Spectral gap of wires joined as a wheel with five spokes

The wires are AB, AF of length 1; AD, AE, BF, CD of length 2; AC, BC, DE, EF of length 3. The Hamiltonian is −d²/dx², with ψ continuous and outgoing slopes that add up to zero at each vertex, so λ₁ = 0. Bound the gap λ₂. Does an extra wire raise it or lower it?

Bounds are rounded outwards (lower ones down, upper ones up). Percentages and ratios come from the printed bounds.

No single cut disconnects the graph, so rearrangement compares it with a ring of the same length 22: λ₂ ≥ π²/121 ≥ 0.0815.

From above, take ψ linear on each wire, with A = −1, B = 1, C = 9, D = 2, E = −8, F = −4.

wire | ℓ | ∫ψ′² | ∫ψ | ∫ψ²
AB | 1 | 4 | 0 | 1/3
AC | 3 | 100/3 | 12 | 73
AD | 2 | 9/2 | 1 | 2
AE | 2 | 49/2 | −9 | 146/3
AF | 1 | 9 | −5/2 | 7
BC | 3 | 64/3 | 15 | 91
BF | 2 | 25/2 | −3 | 26/3
CD | 2 | 49/2 | 11 | 206/3
DE | 3 | 100/3 | −9 | 52
EF | 3 | 16/3 | −18 | 112
all | 22 | 517/3 | −5/2 | 1390/3

With its mean removed, λ₂ ≤ (517/3)/(1390/3 − (−5/2)²/22) = 45496/122245 ≤ 0.3722.

On all such functions, ∫ψ′² − 0.36∫ψ² has the diagonal (2.253, 1.113, 0.2067, 0.4933, 0.2067, 1.113) and the off-diagonals −1.06 for ℓ = 1, −0.62 for ℓ = 2 and −0.5133 for ℓ = 3. Of its pivots 2.25, 0.615, −0.837, 1.68, 0.181, 0.289, one is negative, so these functions' gap exceeds 0.36. The rest of a general ψ vanishes at the vertices, adds its energy without a cross term, and costs at least π²/9. By Cauchy–Schwarz, 1/λ₂ ≤ 1/0.36 + 9/π², so λ₂ ≥ 0.2710. Dividing the wires into equal elements, the same two arguments give:

length | nodes | lower | upper | width/upper | time
1 | 18 | 0.3034 | 0.3131 | 3.1% | 2 ms
1/2 | 40 | 0.3047 | 0.3072 | 0.81% | 4 ms
1/4 | 84 | 0.30511 | 0.30571 | 0.20% | 8 ms
1/8 | 172 | 0.30519 | 0.30535 | 0.052% | 20 ms

On a wire of length ℓ, a solution of energy k² is fixed by its end values, which allows an exact count. The number of levels below k² is Σ⌊kℓ/π⌋ plus the number of negative Gaussian pivots of the vertex matrix with diagonal Σ cot kℓ and off-diagonals −1/sin kℓ.

Here every kℓ is below π, so only the pivots count.

k | pivots, A to F | count
0.55247 | 4.16, 1.17, −1.75, 2.75, 0.199, 0.00015 | 1
0.55248 | 4.16, 1.17, −1.75, 2.75, 0.199, −0.0011 | 2

The count alone gives 0.305223 ≤ λ₂ ≤ 0.305235, and its lower bound is 3.7 times the first one.

An extra wire adds both a connection and some length. The same count is repeated for four of the 15 pairs of vertices, starting where the trial ψ differs most.

added | ℓ | trial ψ at its vertices | new λ₂ ≥ | new λ₂ ≤ | change of midpoint
CE | 1 | 9, −8 | 0.39593 | 0.39594 | +30%
CE | 3 | 9, −8 | 0.37828 | 0.37829 | +24%
CE | 8 | 9, −8 | 0.15989 | 0.15990 | −48%
BE | 1 | 1, −8 | 0.33504 | 0.33505 | +9.8%
BE | 3 | 1, −8 | 0.30472 | 0.30473 | −0.17%
BE | 8 | 1, −8 | 0.15563 | 0.15564 | −49%
DF | 1 | 2, −4 | 0.30932 | 0.30933 | +1.3%
DF | 3 | 2, −4 | 0.30538 | 0.30539 | +0.05%
DF | 8 | 2, −4 | 0.16284 | 0.16285 | −47%
AF | 1 | −1, −4 | 0.31055 | 0.31056 | +1.7%
AF | 3 | −1, −4 | 0.30009 | 0.30010 | −1.7%
AF | 8 | −1, −4 | 0.15276 | 0.15277 | −50%

Among these, the largest rise is 30%, for CE of length 1, and the largest fall is 50%, for AF of length 8.